Staging in an intercalation compound, with V₁, V₂, V₃, V₄ and μ

Each gallery of an infinite layered host is empty or full, n = 0 or 1. The energy is the sum over i of w = V₁nᵢ₋₁nᵢ + V₂nᵢ₋₂nᵢ + V₃nᵢ₋₃nᵢ + V₄nᵢ₋₄nᵢ − μnᵢ. Bound the least energy per gallery, E₀, over all sequences, for (V₁, V₂, V₃, V₄, μ) = (−1, 1, 2, 1, 4), (−5, −1, 5, 5, 4) and (2, 2, 2, −1, 8).

A sequence is a walk v → v′ on 16 states, the last four symbols, and w(x) is the cost of appending x. For any function u, u(v′) − u(v) telescopes, so E₀ ≥ min [w + u(v′) − u(v)] over all steps. Any cycle's mean cost is an upper bound, and the best u reaches the minimum mean cycle.

For (−1, 1, 2, 1, 4), no step is cheaper than appending 1 to 0001, so E₀ ≥ −1 − 4 = −5. Howard's policy iteration chooses one step p from each state, at first the cheapest. It keeps the best cycle, reroutes the states that miss it, and solves u(v) = w − (cycle mean) + u(v′) along p. The next round takes the steps of least w + u(v′). The table gives each round's p, after rerouting, and its u.

v | w(0) | w(1) | p₁ | u₁ | p₂ | u₂ | p₃ | u₃
0000 | 0 | −4 | 1 | −11 | 1 | −2 | 1 | −2
0001 | 0 | −5 | 1 | −8 | 1 | 0 | 1 | 0
0010 | 0 | −3 | 1 | −7 | 1 | 2 | 1 | 2
0011 | 0 | −4 | 1 | −4 | 1 | 3 | 1 | 3
0100 | 0 | −2 | 1 | −8 | 0 | 1 | 0 | 1
0101 | 0 | −3 | 1 | −5 | 1 | 3 | 1 | 3
0110 | 0 | −1 | 1 | −4 | 0 | 3 | 0 | 3
0111 | 0 | −2 | 1 | −1 | 0 | 5 | 0 | 5
1000 | 0 | −3 | 1 | −10 | 1 | −1 | 1 | −1
1001 | 0 | −4 | 1 | −7 | 1 | 1 | 1 | 1
1010 | 0 | −2 | 1 | −6 | 0 | 3 | 0 | 3
1011 | 0 | −3 | 1 | −3 | 1 | 4 | 1 | 4
1100 | 0 | −1 | 1 | −7 | 0 | 1 | 0 | 1
1101 | 0 | −2 | 1 | −4 | 0 | 5 | 1 | 4
1110 | 0 | 0 | 0 | −6 | 0 | 3 | 0 | 3
1111 | 0 | −1 | 1 | 0 | 0 | 5 | 0 | 5

Gaps are relative to the full range of the energy per gallery, from the minimum to the maximum mean cycle, 2.
Round 1: repeating (1) gives E₀ ≤ −1. The worst step, 1111 → 1110, gives E₀ ≥ −6, a gap of 250%.
Round 2: repeating (110001) gives E₀ ≤ −2. The worst step, 1101 → 1011, gives E₀ ≥ −2 + 4 − 5 = −3, a gap of 50%.
Round 3: repeating (110001) gives E₀ ≤ −2. Take u = u₃. Then no excess Δ = w + u(v′) − u(v) + 2 is negative:

v | u | Δ(0) | Δ(1)
0000 | −2 | 2 | 0
0001 | 0 | 4 | 0
0010 | 2 | 1 | 0
0011 | 3 | 2 | 0
0100 | 1 | 0 | 0
0101 | 3 | 2 | 0
0110 | 3 | 0 | 2
0111 | 5 | 0 | 0
1000 | −1 | 1 | 0
1001 | 1 | 3 | 0
1010 | 3 | 0 | 0
1011 | 4 | 1 | 0
1100 | 1 | 0 | 1
1101 | 4 | 1 | 0
1110 | 3 | 0 | 3
1111 | 5 | 0 | 1

Δ vanishes along 0111 → 1110 → 1100 → 1000 → 0001 → 0011 → 0111, which repeats (000111), with spacings 4, 1 and 1, so E₀ = (2V₁ + V₂ + V₄ − 3μ)/6 = −2. Other cycles, such as (0001111), have no excess either. In all, 8 steps on 7 states lie on such cycles. The largest eigenvalue of their adjacency matrix is the root 1.1128 of x⁷ − x − 1, whose logarithm, 0.107, is the residual entropy per gallery. Now vary V₄ alone. As E₀ is concave, certificates at the crossings and limits (not shown) prove the whole table.

a ground state | E₀ | range
(1) | V₄ − 2 | V₄ ≤ −1/3
(00111) | (2V₄ − 11)/5 | −1/3 ≤ V₄ ≤ 1/7
(000111) | (V₄ − 13)/6 | 1/7 ≤ V₄ ≤ 1
(0001111) | (V₄ − 15)/7 | 1 ≤ V₄ ≤ 15/8
(00001111) | −15/8 | V₄ ≥ 15/8

For (−5, −1, 5, 5, 4), no step is cheaper than appending 1 to 0011, so E₀ ≥ −5 − 1 − 4 = −10.

v | w(0) | w(1) | p₁ | u₁
0000 | 0 | −4 | 1 | 0
0001 | 0 | −9 | 1 | 1/2
0010 | 0 | −5 | 1 | 9
0011 | 0 | −10 | 1 | 6
0100 | 0 | 1 | 0 | 7
0101 | 0 | −4 | 1 | 21/2
0110 | 0 | 0 | 0 | 21/2
0111 | 0 | −5 | 1 | 25/2
1000 | 0 | 1 | 0 | 7/2
1001 | 0 | −4 | 1 | 11/2
1010 | 0 | 0 | 0 | 21/2
1011 | 0 | −5 | 1 | 11
1100 | 0 | 6 | 0 | 7
1101 | 0 | 1 | 0 | 14
1110 | 0 | 5 | 0 | 21/2
1111 | 0 | 0 | 0 | 14

Round 1: repeating (11110000) gives E₀ ≤ −7/2. Take u = u₁. Then no excess Δ = w + u(v′) − u(v) + 7/2 is negative:

v | u | Δ(0) | Δ(1)
0000 | 0 | 7/2 | 0
0001 | 1/2 | 12 | 0
0010 | 9 | 3/2 | 0
0011 | 6 | 8 | 0
0100 | 7 | 0 | 3
0101 | 21/2 | 7/2 | 0
0110 | 21/2 | 0 | 7
0111 | 25/2 | 3/2 | 0
1000 | 7/2 | 0 | 3/2
1001 | 11/2 | 7 | 0
1010 | 21/2 | 0 | 7/2
1011 | 11 | 3 | 0
1100 | 7 | 0 | 8
1101 | 14 | 0 | 3/2
1110 | 21/2 | 0 | 12
1111 | 14 | 0 | 7/2

Δ vanishes along 1111 → 1110 → 1100 → 1000 → 0000 → 0001 → 0011 → 0111 → 1111, which repeats (00001111), with spacings 5, 1, 1 and 1, so E₀ = (3V₁ + 2V₂ + V₃ − 4μ)/8 = −7/2. No other cycle ties. A cheapest fault, …(00001111) 0001111 (00001111)…, pays 3/2 on 1000 → 0001. Now vary μ alone.

a ground state | E₀ | range
(0) | 0 | μ ≤ −11/3
(0000111) | (−11 − 3μ)/7 | −11/3 ≤ μ ≤ 1
(00001111) | (−3 − μ)/2 | 1 ≤ μ ≤ 7
(0001111) | (−7 − 4μ)/7 | 7 ≤ μ ≤ 35/3
(1) | 4 − μ | μ ≥ 35/3

For (2, 2, 2, −1, 8), no step is cheaper than appending 1 to 1000, so E₀ ≥ −1 − 8 = −9.

v | w(0) | w(1) | p₁ | u₁ | p₂ | u₂ | p₃ | u₃ | p₄ | u₄
0000 | 0 | −8 | 1 | −8 | 1 | −11/2 | 1 | −27/4 | 1 | −27/4
0001 | 0 | −6 | 1 | −3 | 1 | −5/4 | 1 | −5/2 | 1 | −5/2
0010 | 0 | −6 | 1 | −5 | 1 | −15/4 | 1 | −15/4 | 1 | −15/4
0011 | 0 | −4 | 1 | 0 | 0 | 1 | 1 | −1/4 | 1 | −1/4
0100 | 0 | −6 | 1 | −7 | 1 | −9/2 | 1 | −23/4 | 1 | −23/4
0101 | 0 | −4 | 1 | −2 | 1 | −3/2 | 1 | −3/2 | 1 | −3/2
0110 | 0 | −4 | 1 | −4 | 1 | −11/4 | 1 | −11/4 | 0 | −3
0111 | 0 | −2 | 1 | 1 | 0 | 0 | 0 | 0 | 0 | 0
1000 | 0 | −9 | 1 | −9 | 1 | −13/2 | 1 | −31/4 | 1 | −31/4
1001 | 0 | −7 | 1 | −4 | 1 | −9/4 | 1 | −7/2 | 1 | −7/2
1010 | 0 | −7 | 1 | −6 | 1 | −19/4 | 1 | −19/4 | 1 | −19/4
1011 | 0 | −5 | 1 | −1 | 1 | −5/4 | 1 | −5/4 | 1 | −5/4
1100 | 0 | −7 | 1 | −8 | 1 | −11/2 | 1 | −27/4 | 1 | −27/4
1101 | 0 | −5 | 1 | −3 | 1 | −5/2 | 1 | −5/2 | 1 | −5/2
1110 | 0 | −5 | 1 | −5 | 1 | −15/4 | 1 | −15/4 | 1 | −15/4
1111 | 0 | −3 | 1 | 0 | 0 | 0 | 0 | 0 | 0 | 0

Gaps are relative to the full range, 15/4.
Round 1: repeating (1) gives E₀ ≤ −3. The worst step, 0111 → 1110, gives E₀ ≥ −5 − 1 = −6, a gap of 80%.
Round 2: repeating (0111) gives E₀ ≤ −15/4. The worst step, 0011 → 0111, gives E₀ ≥ −4 − 1 = −5, a gap of 33%.
Round 3: repeating (0111) gives E₀ ≤ −15/4. The worst step, 0110 → 1100, gives E₀ ≥ −27/4 + 11/4 = −4, a gap of 6.7%.
Round 4: repeating (0111) gives E₀ ≤ −15/4. Take u = u₄. Then no excess Δ = w + u(v′) − u(v) + 15/4 is negative:

v | u | Δ(0) | Δ(1)
0000 | −27/4 | 15/4 | 0
0001 | −5/2 | 5/2 | 0
0010 | −15/4 | 7/4 | 0
0011 | −1/4 | 1 | 0
0100 | −23/4 | 7/4 | 0
0101 | −3/2 | 1/2 | 0
0110 | −3 | 0 | 1/4
0111 | 0 | 0 | 7/4
1000 | −31/4 | 19/4 | 0
1001 | −7/2 | 7/2 | 0
1010 | −19/4 | 11/4 | 0
1011 | −5/4 | 2 | 0
1100 | −27/4 | 11/4 | 0
1101 | −5/2 | 3/2 | 0
1110 | −15/4 | 3/4 | 0
1111 | 0 | 0 | 3/4

Δ vanishes along 0111 → 1110 → 1101 → 1011 → 0111, which repeats (0111), with spacings 2, 1 and 1, so E₀ = (2V₁ + 2V₂ + 2V₃ + 3V₄ − 3μ)/4 = −15/4. No other cycle ties. A cheapest fault, …(0111) 00111 (0111)…, pays 3/4 on 1110 → 1100. Now vary μ alone.

a ground state | E₀ | range
(0) | 0 | μ ≤ −1
(0001) | (−1 − μ)/4 | −1 ≤ μ ≤ 3
(01) | (1 − μ)/2 | 3 ≤ μ ≤ 7
(0111) | (9 − 3μ)/4 | 7 ≤ μ ≤ 11
(1) | 5 − μ | μ ≥ 11